An off-centre donor in a flat parabolic dot and a perpendicular magnetic field

The confinement has ω_x = 0.5 and ω_y = 0.5, and B = 2 lies along z. In effective atomic units and without spin, H = ½(p + A)² + 0.125(x − 3)² + 0.125y² − 1/r, with A = (−y, x). Enclose E, the lowest level, in the 2D continuum.

Bounds, including intermediate ones, are rounded outwards (lower ones down, upper ones up). Gaps and percentages come from the printed numbers.

Expanded, H = H₀ − 1/r with H₀ = ½p² + 0.625r² − 0.75x + L_z + 1.125. Its normal modes have Ω⁴ − 4.5Ω² + 0.0625 = 0, or Ω = 0.1180 and 2.118. So its spectrum starts at E₀ ≈ 1.118.

By the diamagnetic inequality, 0.49(p + A)² − 1/r ≥ −2/0.98. The rest of H is at least 0.073, so E ≥ −1.968. Giving 0.075p² to the attraction puts its level n = 1/2 at −2/0.15. Then H₀ − 0.075p² has Ω⁴ − 4.125Ω² + 1/256 = 0, or Ω = 0.03078 and 2.031; and a classical minimum of −2.7, so it's at least −1.670. Together, E ≥ −15.004. From above, the trial function e^(−λr) with n, m = 1/2, 0 has ⟨H⟩ = 0.5λ² − 2λ + 1.125 + 0.9375/λ², and λ = 2.2 gives E ≤ −0.661.

To prove E ≥ ε, show that H − ε has no negative eigenvalue. For a share t of the kinetic energy, write H − ε = [t(p² + λ²)/2 − 1/r] + W. The bracket is diagonal in the Sturmians, which are Coulomb functions with the common exponent λ and ⟨1/r⟩ = 1. Its entries are tλn − 1, with n = radial nodes + |m| + ½, so only the first few are negative. If W ≥ 0, then W ≥ WP(PWP)⁻¹PW for any projector P (Aronszajn), and with P on a few Sturmians that leaves a finite matrix. For one function φ, with w = ⟨s, Wφ⟩ on each Sturmian s, the determinant changes sign, so that one negative eigenvalue is lifted, if ⟨φ, Wφ⟩ + Σw²/(tλn − 1) < 0. Sturmians left out of a table have w = 0.

Take t = 0.14, λ = 7 and ε = −4.7. Then H₀ − 0.07p² has Ω⁴ − 4.15Ω² + 0.005625 = 0, or Ω = 0.036822 and 2.0368; and a classical minimum of −2.1, so it's at least −1.0632. That is at least ε + tλ²/2 = −1.27, so W ≥ 0. For the single Sturmian φ with n, m = 1/2, 0, which L_z annihilates,
  Wφ = [3.01/r − 18.675 + 0.625r² − 0.75x]φ.
The table has each operator's element between s and φ at λ = 1. By scaling, w is their sum with the weights −18.675/7 ≈ −2.66786, 0.625/7³ ≈ 0.00182216 and −0.75/7² ≈ −0.0153061, plus 3.01 for s = φ.
s (n, m) | overlap | r² | x | w | tλn − 1 | w²/(tλn − 1)
1/2, 0 | 1/2 | 3/4 | 0 | 1.6774 | −0.51 | −5.5170
3/2, 0 | −1/2 | −9/4 | 0 | 1.3298 | 0.47 | 3.7625
3/2, 1 | 0 | 0 | 3√2/8 | −0.0081173 | 0.47 | 1.40e-4
3/2, −1 | 0 | 0 | 3√2/8 | −0.0081173 | 0.47 | 1.40e-4
5/2, 0 | 0 | 9/4 | 0 | 0.0040999 | 1.45 | 1.16e-5
5/2, 1 | 0 | 0 | −√6/8 | 0.0046865 | 1.45 | 1.51e-5
5/2, −1 | 0 | 0 | −√6/8 | 0.0046865 | 1.45 | 1.51e-5
7/2, 0 | 0 | −3/4 | 0 | −0.0013666 | 2.43 | 7.69e-7
The last column and ⟨φ, Wφ⟩ = 1.6774 add up to −0.077 < 0. That lifts the bracket's only negative entry, so E ≥ −4.7.

A mixture φ = Σ c·s does better, at t = 0.089, λ = 8 and ε = −2.7. Then H₀ − 0.0445p² has Ω⁴ − 4.2775Ω² + 0.019251563 = 0, or Ω = 0.06712230 and 2.067122; and a classical minimum of −267/370, so it's at least 0.34550. That covers ε + tλ²/2 = 0.148. With ⟨X⟩ for ⟨s, Xφ⟩ at λ = 8,
  w = ⟨s, Wφ⟩ = 7.288·n·c − 28.175⟨1⟩ + 0.625⟨r²⟩ − 0.75⟨x⟩, as L_z annihilates φ.
s (n, m) | c | ⟨1⟩ | ⟨r²⟩ | ⟨x⟩ | w | tλn − 1 | w²/(tλn − 1)
1/2, 0 | 10 | 0.8125 | 0.02783 | 0 | 13.57 | −0.644 | −285.9
3/2, 0 | −3 | −1.1875 | −0.10107 | 0 | 0.5986 | 0.068 | 5.269
3/2, 1 | 0 | 0 | 0 | 0.1574 | −0.1181 | 0.068 | 0.21
3/2, −1 | 0 | 0 | 0 | 0.1574 | −0.1181 | 0.068 | 0.21
5/2, 0 | 0 | 0.3750 | 0.1362 | 0 | −10.48 | 0.78 | 140.8
5/2, 1 | 0 | 0 | 0 | −0.1483 | 0.1112 | 0.78 | 0.016
5/2, −1 | 0 | 0 | 0 | −0.1483 | 0.1112 | 0.78 | 0.016
7/2, 0 | 0 | 0 | −0.08057 | 0 | −0.05036 | 1.492 | 0.0017
7/2, 1 | 0 | 0 | 0 | 0.04059 | −0.03044 | 1.492 | 6.2e-4
7/2, −1 | 0 | 0 | 0 | 0.04059 | −0.03044 | 1.492 | 6.2e-4
9/2, 0 | 0 | 0 | 0.01758 | 0 | 0.01099 | 2.204 | 5.5e-5
Here Σ cw = 133.9 and the last column sums to −139.4. Their total is negative, so E ≥ −2.7.

Now P takes all Sturmians with n ≤ N. The upper bound is Rayleigh–Ritz's in the same shells, with its own λ, and both are checked in interval arithmetic.
N | functions | λ | t | lower | upper | gap/binding | seconds, given λ
1/2 | 1 | 7 | 0.14 | −4.7 | −0.66 | 2.2 | 0.04
3/2 | 4 | 3.5 | 0.13 | −1.43 | −0.697 | 0.40 | 0.04
5/2 | 9 | 3.5 | 0.11 | −0.755 | −0.7022 | 0.029 | 0.03
9/2 | 25 | 4 | 0.1 | −0.70433 | −0.703651 | 3.7e-4 | 0.03
13/2 | 49 | 4 | 0.1 | −0.703704 | −0.7036877 | 8.9e-6 | 0.04
19/2 | 100 | 4 | 0.1 | −0.70368924 | −0.70368912 | 6.6e-8 | 0.07
With E₀ ≈ 1.118033989, the binding energy obeys 1.82172310 ≤ E₀ − E ≤ 1.82172323, and relative gaps use its lower end. The earlier lower bounds fall short of the best upper one by 69% (diamagnetic inequality), 785% (shared kinetic energy), 219% (one-function projection) and 110% (mixture). For a host like ZnSe (mass 0.16, permittivity 9) the energy unit is 53.8 meV, so this level lies about 98.0 meV below E₀ at 149 T.

Perturbation theory from −2 adds 87/64 at first order, and −0.06065 (|m| = 0) and −0.04614 (|m| = 1) at second order. Its total, −0.7474, is below the best lower bound by 2.4% of the binding energy.

Keeping only the lowest angular momenta, at N = 9/2 and the same λ, with t searched afresh:
max abs(m) | its weight in ψ at N = 19/2 (uncertified) | lower | upper
0 | 0.9877 | −4.9 | −0.67
1 | 0.0119 | −0.728 | −0.7029
2 | 3.0e-4 | −0.70440 | −0.703619
3 | 1.4e-5 | −0.70433 | −0.703649

The best Ritz function's moments (uncertified), with the first trial's in brackets, are ⟨1/r⟩ ≈ 4.23 (4.40), ⟨x²⟩ ≈ 0.161 (0.155), ⟨y²⟩ ≈ 0.146 (0.155), ⟨x⟩ ≈ 0.0796 (0) and ⟨L_z⟩ ≈ −0.00782 (0).

Varying a factor on the confining frequencies:
factor | E₀ | binding at least | at most
0.3 | 1.011 | 2.7430 | 2.7431
0.7 | 1.059 | 2.3335 | 2.3336
1 | 1.118 | 1.8217 | 1.8218
1.4 | 1.221 | 0.8950 | 0.8952

The lowest level of H + gx is concave in g, and its slope is the mean ⟨x⟩. So the chords between lower bounds at ±g and E ≤ −0.70368912 enclose that mean.
g | lower at g | lower at −g | mean ≥ | ≤
0.2 | −0.69014340 | −0.72222490 | 0.067 | 0.093
0.02 | −0.70212170 | −0.70530634 | 0.0783 | 0.0809
0.002 | −0.70353027 | −0.70384871 | 0.07942 | 0.07980